Quantum free energy of three oscillators with biquadratic couplings at T = 1

With ħ and Boltzmann's constant 1, H = (p_x² + p_y² + p_z²)/2 + V on the whole of space, and V = (1/2)x² + (1/2)y² + z² + (1/2)x²y² + (1/2)y²z² + (1/2)x²z². Bound F = −T ln Z, where Z = tr e^(−H/T).

Bounds are rounded outwards (lower ones down, upper ones up), and the gaps between them come from the printed numbers.

Take a Gaussian state centred at 0 with covariances [3/5, 0, 0; 0, 3/5, 0; 0, 0, 2/5] in position and [5/4, 0, 0; 0, 5/4, 0; 0, 0, 5/4] in momentum. By Wick, ⟨x²y²⟩ = 9/25, ⟨x²z²⟩ = 6/25, ⟨y²z²⟩ = 6/25, ⟨x²⟩ = 3/5, ⟨y²⟩ = 3/5 and ⟨z²⟩ = 2/5, so ⟨H⟩ = 15/8 + 9/50 + 3/25 + 3/25 + 3/10 + 3/10 + 2/5 = 659/200. The covariances' product has eigenvalues (n + ½)² = 1/2, 3/4, 3/4, and those Bose occupations give the entropy S = Σ[(n + 1)ln(n + 1) − n ln n] ≈ 2.14119. Any state has ⟨H⟩ − TS ≥ F (Gibbs–Bogoliubov), so F ≤ 1.1539.

Oscillator states |n,m,l⟩ of frequencies 4/3, 4/3 and 5/3 have ⟨H⟩ = (9/32)nm + (9/40)nl + (9/40)ml + (1243/960)n + (1243/960)m + (199/120)l + 3727/1920, whose lowest values are 1.941, 3.236, 3.236, 3.599, 4.531, 4.531, 4.812. By Peierls's inequality their Boltzmann factors sum to at most Z, so all those with n, m, l ≤ 9 together give F ≤ 1.1463.

From below, V = (1/2)x² + (1/2)y² + z² + P with P = (1/2)(xy)² + (1/2)(yz)² + (1/2)(xz)² ≥ 0. Dropping P lowers every level, and leaves a harmonic well with floor 0 and ω² = 1, 1, 2. The floor plus Σ T ln(2 sinh(ω/2T)), about 0.0413 + 0.0413 + 0.4286, gives F ≥ 0.5112.

Now keep P, and let Π project on the harmonic well's states of few quanta. The levels of ΠHΠ bound F from above. Replacing P by the smaller PΠ(ΠPΠ)⁻¹ΠP (Bazley–Fox) bounds it from below, and changes only finitely many harmonic levels, so the rest sum exactly. Gaps are relative to the estimated mean energy above V's minimum, Δ ≈ 3.21.
quanta | states | F ≥ | F ≤ | gap/Δ | time
1 | 4 | 0.728 | 1.508 | 24% | <0.01 s
2 | 10 | 0.853 | 1.334 | 15% | 0.01 s
3 | 20 | 0.948 | 1.230 | 8.8% | 0.02 s
4 | 35 | 1.014 | 1.166 | 4.7% | 0.02 s
6 | 84 | 1.075 | 1.119 | 1.4% | 0.07 s
8 | 165 | 1.093 | 1.106 | 0.40% | 0.2 s
11 | 364 | 1.0994 | 1.1011 | 0.053% | 1 s
14 | 680 | 1.10016 | 1.10041 | 0.0078% | 3 s
With 20 states the first levels lie in [1.931, 1.939], [3.19, 3.23], [3.19, 3.23], [3.56, 3.60], [4.20, 4.62], [4.34, 5.03], [4.38, 5.37].

These are the bounds on F over a range of temperatures, with each simple method's parameters chosen anew.
T | harmonic: F ≥ | 680 states | Gaussian: F ≤ | Peierls: F ≤
2 | −3.383 | [−1.963, −1.910] | −1.738 | −1.787
1 | 0.511 | [1.100, 1.101] | 1.154 | 1.147
1/2 | 1.531 | [1.833, 1.834] | 1.852 | 1.847
1/4 | 1.696 | [1.929, 1.930] | 1.942 | 1.938